Antiferromagnetic spin-1 bosons on the sawtooth chain at filling 1

Each site of the infinite sawtooth chain (a base chain of A sites, with a tip B joined to both ends of each base bond) holds any number of spin-1 bosons, with Cartesian components a, b, c, total number n and total spin S. An A site (1/2 of all) has 2 tip bonds and 2 base bonds, and a B site has 2 tip bonds.
H = −Σ_tip K_ij − ¼ Σ_base K_ij + Σ u_i, with K_ij = a_i†a_j + b_i†b_j + c_i†c_j + h.c. and u = 10n(n − 1) + (5/2)(S² − 2n).
Bound e, the lowest energy per site at mean density ⟨n⟩ = 1.

Bounds and percentage ranges are rounded outwards (lower ends down, upper ends up). Gaps and other percentages come from the printed numbers.

Anderson's bound writes H as a sum of overlapping cluster Hamiltonians h, each at least its lowest level. A chemical potential handles the density: replacing u by v = u − 5n shifts e by −5. Each h conserves N = Σ n, so small N can be diagonalized (levels at or near the minimum are rounded down, to certified floors). For the tail of large N, h is bounded by a sum of one-site floors, since ±K_ij ≤ n_i + n_j, and S² ≥ 0 gives u ≥ −15n + 10n².
A tip bond, from A to B, has h = −K₁₂ + 0.4v₁ + ½v₂. For N = 0…3 the lowest levels are 0, −3.281, −5.2604, −3.374. For whole n the floor is 4n² − 9n ≥ 5n − 12 on A and 5n² − 11n ≥ 5n − 12 on B, so h ≥ 5N − 24, which is at least −4 from N = 4 on.
A base bond has h = −¼K₁₂ + 0.1(v₁ + v₂). For N = 0…3 the lowest levels are 0, −0.75, −1.2072, −0.784. For whole n the floor is n² − 2.25n ≥ n − 2.5 on each end, so h ≥ N − 5, which is at least −1 from N = 4 on.
So e ≥ 5 − 5.2604 + 1/2 × (−1.2072) ≥ −0.864.

Trial states bound e from above. The best Gutzwiller product of one-site states that was found has n = 1. On-site energy 0 and hopping 0 give e ≤ 0.000. Products of clusters of 2 sites, holding 1/2 of the tip bonds, give −0.192. A pair gas starts from n = 1 everywhere, each site in its lowest state, with energy 0. Exciting a bond to the normalized first-order correction to its two sites costs Δ = 150/11, with matrix element τ = 1.809 and 0.4523 on tip and base bonds. Let ψ be the square root of a distribution that excites disjoint bonds with weight y² each, y = 0.13 and 0.031. As ψ ≥ 0 and no off-diagonal element of H is positive, other hops can be dropped, and a bond that is excited with probability w adds at most w(Δ − 2τ/y). The monomer–dimer recursion gives w ≥ 0.01606 and 0.0008974. With 1 and 1/2 bonds per site that adds at most −0.234, so e ≤ −0.234. Matrix-product states of bond dimension 2, 4 and 8 give −0.131, −0.274 and −0.298.

In the table, a cluster's bonds first have equal weights within a class, each with its share of its ends. Then each u, n and bond gets its own weight. The chemical potential is optimized for every entry. Sectors up to the listed N are certified one by one, on symmetric states, which hold the lowest level by Perron–Frobenius. Gaps from the reweighted bounds to −0.298 are relative to T = 0.603, the size of the hopping energy in the matrix-product state.
clusters | sites | N ≤ | states in the largest sector | e ≥ (equal) | e ≥ (reweighted) | gap | seconds
bonds | 2, 2 | 11 | 4368 | −0.864 | −0.864 | 94% | 0.7
pairs of adjacent bonds of one class | 3, 3, 3 | 7 | 3312 | −0.503 | −0.468 | 28% | 1
triangles | 3 | 7 | 3312 | −0.460 | −0.460 | 27% | 0.2

At the optimum the 3-site cluster has N = 3. Thus −0.460 ≤ e ≤ −0.298, and the Gutzwiller bound is too high by 49% to 77% of T.

With the hopping scaled by s, using reweighted triangles:
s | e ≥ | Gutzwiller e ≤
1/4 | −0.028 | 0.000
1/2 | −0.113 | 0.000
3/4 | −0.258 | 0.000
5/4 | −0.714 | −0.022
3/2 | −1.013 | −0.145
2 | −1.717 | −0.587
As e is concave in s, the true hopping energy at s = 1 is at least (−1.717 + 0.298)/1 = −1.419 and at most (−0.298 + 0.113)/0.5 = −0.37.